Bounds from closed walks for the Hubbard model on the distorted diamond chain at n = 1

Spin-½ electrons move on an infinite one-dimensional lattice with sites A, B and C in each cell. Each cell's bonds, with the far end's cell offset in brackets, are of two types:
  α (strong sides): A–B, C–A(1), with t = 1
  β (weak sides): A–C, B–A(1), with t = 0.7
Coordination numbers are 4 for A, and 2 for B and C.

  H = −Σ_bonds t T_ij + Σ_sites U d_i,

with T_ij = Σ_σ (c†_iσ c_jσ + h.c.), n_i = n_i↑ + n_i↓ and d_i = n_i↑ n_i↓. Here U = 8. There is n = 1 electron per site, and e is the ground-state energy per site. What do closed walks prove about e and ⟨d⟩?

Bounds are rounded outwards (lower ones down, upper ones up). Gaps come from the printed bounds, as does the percentage after “at least”, which is rounded down.

The Langer–Mattis bound. The lattice is bipartite, with A on one side and B and C on the other, so averaging over particle–hole conjugation makes every ⟨n_iσ⟩ = ½. Then b_iσ = (2n_i,−σ − 1)c_iσ has {b, b†} = 1 and ⟨{c, b†}⟩ = 0, so c and b obey Pauli's principle as two orbitals would. Since d = (c†b + b†c)/4 + n_σ/2, H is quadratic in them apart from U/4 per site, and a level ε of the hopping matrix gives the block [[ε, 1], [1, 0]] for each spin. Filling the negative levels gives
  e ≥ 2 − avg √(ε² + 4),
where avg is the mean over that matrix's spectrum. The Fermi sea in a staggered magnetic field ±Δ has ⟨d_i⟩ = ¼ − m_i², m_i being its staggered shift of ⟨n_i↑⟩. With |U|m² ≥ 2Δm − Δ²/|U|,
  e ≤ 2 + Δ²/8 − avg √(ε² + Δ²).

At wave number k the levels solve ε³ − (2.98 + 2.8 cos k)ε = 0. Let w count the walks of j steps to each site, weighted by the product of their t. Then Σw², averaged over the start, is M_2j = avg ε^2j.
  From A, by j:
    1: 1 on C(−1), B; 0.7 on B(−1), C. Σw² = 2.98.
    2: 2.98 on A; 1.4 on A(−1), A(1). Σw² = 12.8004.
    3: 3.96 on C(−1), B; 3.486 on B(−1), C; 1.4 on C(−2), B(1); 0.98 on B(−2), C(1). Σw² = 61.508392.
    4: 12.8004 on A; 8.344 on A(−1), A(1); 1.96 on A(−2), A(2). Σw² ≈ 310.78.
  From B (and likewise C), by j:
    1: 1 on A; 0.7 on A(1). Σw² = 1.49.
    2: 1.49 on B; 1.4 on C; 1 on C(−1); 0.7 on B(−1), B(1); 0.49 on C(1). Σw² = 6.4002.
    3: 3.96 on A; 3.486 on A(1); 1.4 on A(−1); 0.98 on A(2). Σw² = 30.754196.
    4: 6.4002 on B; 6.258 on C; 4.94 on C(−1); 4.172 on B(−1), B(1); 3.4202 on C(1); 1.4 on C(−2); 0.98 on B(−2), B(2); 0.686 on C(2). Σw² ≈ 155.39.
Carried on to j = 6, this gives M_2 = (2.98 + 2 × 1.49)/3 = 149/75, M_4 = (12.8004 + 2 × 6.4002)/3 = 8.5336, M_6 ≈ 41.006, M_8 ≈ 207.19, M_10 ≈ 1077.2 and M_12 ≈ 5705.5. Numbers marked ≈ are rounded from exact fractions, which the later steps use.

In x = ε², the square root has negative even derivatives and positive odd ones. So Gauss's quadrature overestimates its mean, and Radau's, with an extra node at x = 0, underestimates it.
  One Gauss node, at M_2: e ≥ 2 − √(149/75 + 4) ≥ −0.4468.
  One Radau node, at M_4/M_2 ≈ 4.2954 with weight M_2²/M_4 ≈ 0.46251, and Δ = 3.8: 2 + 1.805 − (0.53749) × 3.8 − (0.46251)√(4.2954 + 14.44) gives e ≤ −0.2394.
More nodes are zeros of the orthogonal polynomials P_(j+1) = εP_j − a_j P_(j−1), with a_j = 149/75, 51601/22350, ≈0.94840, ≈1.8937, ≈1.1208, ≈1.7691. An equation with ≈ has rounded coefficients, and the nodes solve the exact one. Each sum is of weight × square root, and its bound is certified from unrounded values.
  Gauss, to M_6: x² − 5.2438x + 1.8841 ≈ 0 at 0.38802 and 4.85581; 0.64218 × 2.09476 + 0.35782 × 2.97587 ≈ 2.41004, so e ≥ −0.4101.
  Radau, to M_8, Δ = 3.8: x² − 7.1375x + 10.018 ≈ 0 at 1.92019 and 5.21729; 0.43641 × 3.80000 + 0.28927 × 4.04477 + 0.27432 × 4.43365 ≈ 4.04463, so e ≤ −0.2396.
  Gauss, to M_10: x³ − 8.2583x² + 15.896x − 2.1118 ≈ 0 at 0.14334, 2.74189 and 5.37307; 0.52571 × 2.03552 + 0.24213 × 2.59651 + 0.23216 × 3.06155 ≈ 2.40956, so e ≥ −0.4096.
  Radau, to M_12, Δ = 3.8: x³ − 10.027x² + 28.522x − 19.835 ≈ 0 at 1.03019, 3.50672 and 5.49047; 0.38994 × 3.80000 + 0.21772 × 3.93322 + 0.19748 × 4.23636 + 0.19486 × 4.46436 ≈ 4.04463, so e ≤ −0.2396.
Walks of 16, 24 or 32 steps give −0.4096 ≤ e ≤ −0.2396, in <0.1 s. By Radau's rule the lower formula is at most −0.4095.

Anderson's bound instead spreads one cell of H − μN over equivalent terms of an operator h on the sites A0 B0 C0 A1 B1 C1, numbered from 1, and takes its lowest level over all particle numbers. Sites are named by position, so B1 is site B of cell 1. The best weights, at μ = 4, round to
  h = −0.32 T_12 − 1.02 T_34 − 0.66 T_45 − 0.36 T_13 − 0.67 T_24 − 0.37 T_46 − 0.22 d_1 + 8.22 d_4 + 5.32 d_2 + 8.41 d_3 + 1.91 d_5 + 0.36 d_6 + 0.11 n_1 − 4.11 n_4 − 2.66 n_2 − 4.2 n_3 − 0.96 n_5 − 0.18 n_6.
With 0, 1, 2, … electrons the lowest levels are about 0.00, −5.34, −9.29, −11.79, −12.77, −12.962, −12.964, −12.962, −12.77, −11.80, −9.29, −5.35, 0.00. The proved minimum gives e ≥ [−12.9641 + 4 × 3]/3 ≥ −0.3214.
Below, U varies, and the best bounds' gap is relative to |upper bound|.
U | Langer–Mattis | cluster | upper bound | gap
2 | −0.7926 | −0.7997 | −0.6713 | 18%
4 | −0.6160 | −0.5621 | −0.4357 | 29%
8 | −0.4096 | −0.3214 | −0.2396 | 34%
16 | −0.2338 | −0.1657 | −0.1230 | 35%
32 | −0.1222 | −0.0832 | −0.0618 | 35%
The cluster is better at U = 4, 8, 16 and 32. At large U the two formulas tend to −(298/75)/|U| and −(149/75)/|U|.

At U = 8, a matrix-product state of bond dimension 100 improves the upper bound to −0.2923, so at least 31% of the gap between the two 32-step bounds lies on the upper side. Thus −0.3214 ≤ e ≤ −0.2923. The lower bound comes from the cluster, as worked above. Since e is concave in U with slope ⟨d⟩, the chord to U = 16 gives ⟨d⟩ ≥ (−0.1657 + 0.2923)/8 ≥ 0.015, and that to U = 4 gives ⟨d⟩ ≤ (−0.2923 + 0.5621)/4 ≤ 0.068. Uncertified, the lower formula's slope is 0.036, and the best trial state has 0.032.